Freezing one spin at a time: a lower bound for the dication of [16]annulene in the Hubbard model

The neutral parent is C₁₆H₁₆, with the SMILES C1=CC=CC=CC=CC=CC=CC=CC=C1. Its 16 carbons, numbered in that order, have one π orbital each, and the 16 bonds are 1–2–…–16 and 1–16. The Hamiltonian is H = −t Σ hᵢⱼ + U Σ nᵢ↑nᵢ↓, where hᵢⱼ = Σσ (c†ᵢσ cⱼσ + h.c.) hops along a bond. Here t = 1 and U = 2, so energies are in units of t.

We bound E₀, the lowest energy of this finite lattice model with 14 π electrons, from below using only 16×16 matrices.

Bounds are rounded outwards (lower ones down, upper ones up), unless marked “about”. Gaps and percentages come from the printed numbers.

The Hückel levels are ±2, ±1.848 (twice), ±1.414 (twice), ±0.765 (twice) and 0 (twice), so 14 free electrons close a shell below a gap of 0.765. Minimizing the one-body part and the interaction separately gives about −20.11. From above, the best determinant found gives −13.984 and a matrix-product state of bond dimension 200 gives E₀ ≤ −14.979, a correlation energy of 0.995.

Every multiplet has a state with seven electrons of each spin. Write H = H↑ + H↓, where H↑ has the up spins' one-body terms and half of the interaction. The down electrons don't move in H↑ (a Falicov–Kimball model), so its minimum is found by freezing them on seven atoms, raising those by 1, and filling the lowest seven levels. H↓ has the same minimum. There are 11,440 patterns, in 375 symmetry classes, and all were bounded in interval arithmetic in 0.06 s. These are the lowest eight and the highest two. A bond is cut if just one of its ends holds a frozen electron.

frozen on | equivalent patterns | bonds cut | moving electrons there | energy ≥
{1, 3, 5, 7, 10, 12, 14} | 16 | 14 | 1.85 | −7.6490
{1, 3, 5, 6, 8, 10, 12} | 32 | 12 | 1.85 | −7.6358
{1, 3, 5, 7, 9, 12, 14} | 16 | 14 | 1.86 | −7.6340
{1, 3, 5, 6, 8, 10, 13} | 32 | 12 | 1.85 | −7.6238
{1, 3, 4, 6, 8, 11, 13} | 32 | 12 | 1.84 | −7.6234
{1, 3, 4, 6, 8, 10, 13} | 32 | 12 | 1.85 | −7.6225
{1, 2, 4, 6, 9, 11, 13} | 32 | 12 | 1.86 | −7.6208
{1, 2, 4, 6, 8, 11, 13} | 32 | 12 | 1.86 | −7.6204
{1, 2, 3, 4, 7, 8, 9} | 32 | 4 | 2.32 | −7.3636
{1, 2, 3, 4, 5, 6, 7} | 16 | 2 | 2.36 | −7.3437

With {1, 3, 5, 7, 10, 12, 14} frozen, the filled levels are −1.645, −1.556, −1.414, −1.113, −1, −0.506 and −0.414, and the next is 0.343. No pattern cuts more than its 14 bonds. Before rounding, the filled levels add up to the table's first energy, so E₀ ≥ 2×(−7.6490) = −15.2980. That closes 94% of the distance from −20.11 to the upper bound and leaves 32% of the correlation energy. A term Σ wᵢ(nᵢ↑ − nᵢ↓) can be moved from one half to the other, but all atoms are equivalent and the bound is concave in w, so that gains nothing. For other U and electron numbers N the same steps give:

U | N | a lowest pattern at w = 0 | bonds cut | E₀ ≥ | E₀ ≤ (determinant)
−4 | 14 | {1, 3, 5, 7, 10, 12, 14} | 14 | −38.027 | −34.748
0.5 | 14 | {1, 3, 5, 7, 10, 12, 14} | 14 | −18.670 | −18.578
4 | 14 | {1, 3, 4, 6, 8, 9, 11} | 10 | −12.415 | −9.158
8 | 14 | {1, 3, 4, 6, 7, 9, 13} | 10 | −9.718 | −5.848
16 | 14 | {1, 2, 4, 5, 7, 8, 10} | 8 | −7.943 | −4.463
2 | 12 | {1, 3, 6, 9, 11, 14} | 12 | −15.462 | −14.210
2 | 16 | {1, 3, 5, 7, 9, 11, 13, 15} | 16 | −14.437 | −12.498